The magnetization curve of the spin-½ Heisenberg branched chain

Each cell n ∈ ℤ has spins aₙ, bₙ and cₙ of length ½ (ħ = 1), and

H = H₀ − h Sᶻ_total, with H₀ = Σₙ [aₙ·cₙ + cₙ·aₙ₊₁ − 2 aₙ·bₙ].

Bound M, the ground state's Sᶻ per cell, for h ≥ 0.

Bounds on energies, M and h are rounded outwards (lower ones down, upper ones up). Widths come from the printed bounds.

Let e(h) be the ground-state energy per cell. At h = 0.6, the translates of

K = 0.58 a₂·c₂ + 0.42 a₃·c₃ + 0.42 c₁·a₂ + 0.58 c₂·a₃ − a₂·b₂ − a₃·b₃ − 0.3 aᶻ₂ − 0.3 aᶻ₃ − 0.3 bᶻ₂ − 0.3 bᶻ₃ − 0.14 cᶻ₁ − 0.32 cᶻ₂ − 0.14 cᶻ₃

add up to H. The lowest sectors of K begin at −1.239 for total Sᶻ = −½ (35 states), −1.6005 for ½ (35), −1.6014 for 3/2 (21) and −1.452 for 5/2 (7). So e(0.6) ≥ −1.602.

Below, L ≤ e comes in the same way from clusters of up to ten spins, with the best added operator that cancels between translates. These are separate certificates, which are not printed, and L(0.6) = −1.585 improves on the bound from K. A matrix-product state with ⟨H₀⟩ ≤ ε and magnetization m (both rounded safely) gives e ≤ U = ε − hm, rounded up. Reversing all spins shows that M ≥ 0 for h > 0. A ground state at h is a trial state at h′, so (h′ − h)M ≤ U(h) − L(h′), and the best h′ on each side gives the last column. A cluster certificate proves M = 1.5 for h > 1.733.

h | ε | m | U | L | proved M
0 | −1.2816 | 0.5 | −1.2816 | −1.2867 | within ±0.51
0.2 | −1.2816 | 0.5 | −1.3816 | −1.3851 | 0.474 to 0.509
0.4 | −1.2816 | 0.5 | −1.4816 | −1.485 | 0.487 to 0.517
0.6 | −1.2816 | 0.5 | −1.5816 | −1.585 | 0.49 to 0.68
0.8 | −1.1529 | 0.6849 | −1.7008 | −1.716 | 0.57 to 0.83
1 | −1.0556 | 0.7934 | −1.849 | −1.865 | 0.66 to 0.93
1.2 | −0.9405 | 0.8978 | −2.0178 | −2.034 | 0.76 to 1.03
1.4 | −0.7841 | 1.0178 | −2.209 | −2.223 | 0.87 to 1.14
1.6 | −0.5311 | 1.1856 | −2.428 | −2.4366 | 1.02 to 1.36
1.8 | 0 | 1.5 | −2.7 | −2.7 | 1.5

The trial energy −1.2816 − 0.5h exceeds L(0) by at most 0.0051 and L(0.6) by at most 0.0034, so 0.5 − 0.0051/h ≤ M ≤ 0.5 + 0.0034/(0.6 − h) in between. For 0.15 ≤ h ≤ 0.45, this keeps M within 0.466 to 0.523, where 1/2 is 1/3 of saturation. The trial state at h = 0 has, averaged over n, ⟨aᶻₙ⟩ = 0.344, ⟨bᶻₙ⟩ = 0.450, ⟨cᶻₙ⟩ = −0.294, ⟨aₙ·cₙ⟩ = −0.408, ⟨cₙ·aₙ₊₁⟩ = −0.408 and ⟨aₙ·bₙ⟩ = 0.232.

At h = 0.4, the rows 0 and 0.6 give (−1.2867 + 1.4816)/0.4 ≤ M ≤ (−1.4816 + 1.585)/0.2. That interval depends on the cluster (a run of sites in the order a₁, b₁, c₁, a₂, …) as follows. The row c₁…c₃ beats the −1.602 of K on the same cluster, because K has only simple weights and no other added operator.

best of up to three clusters of each length, by the sum of both L | L(0) | L(0.6) | M(0.4) | width, as a part of saturation | time
c₁…c₂ | −1.50001 | −1.645 | 0 to 0.82 | 55% | 0.05 s
c₁…a₃ | −1.388 | −1.635 | 0.23 to 0.77 | 36% | 0.08 s
a₁…c₂ | −1.326 | −1.626 | 0.38 to 0.73 | 23% | 0.1 s
c₁…c₃ | −1.318 | −1.599 | 0.40 to 0.59 | 13% | 0.2 s
b₁…c₃ | −1.295 | −1.596 | 0.46 to 0.58 | 8.0% | 0.6 s
a₁…c₃ | −1.2913 | −1.5913 | 0.475 to 0.549 | 4.9% | 1 s
first table (up to 10 spins) | −1.2867 | −1.585 | 0.487 to 0.517 | 2.0% | 12 s

The rounded table can't prove an exactly flat plateau, but it limits how wide one can be. A state of magnetization M has ⟨H₀⟩ ≥ L + hM for every row of the first table. To be a ground state it must lie at or below every trial energy, which is possible only between the fields listed here for chosen values of M.

M | ⟨H₀⟩ ≥ | lowest h | highest h
0 | −1.2867 | 0 | (−1.2816 + 1.2867)/0.5 ≤ 0.02
1/2 | −1.285 | 0 | (−1.1529 + 1.285)/(0.6849 − 0.5) ≤ 0.72
1 | −0.823 | (−0.823 + 0.9405)/(1 − 0.8978) ≥ 1.14 | (−0.5311 + 0.823)/(1.1856 − 1) ≤ 1.58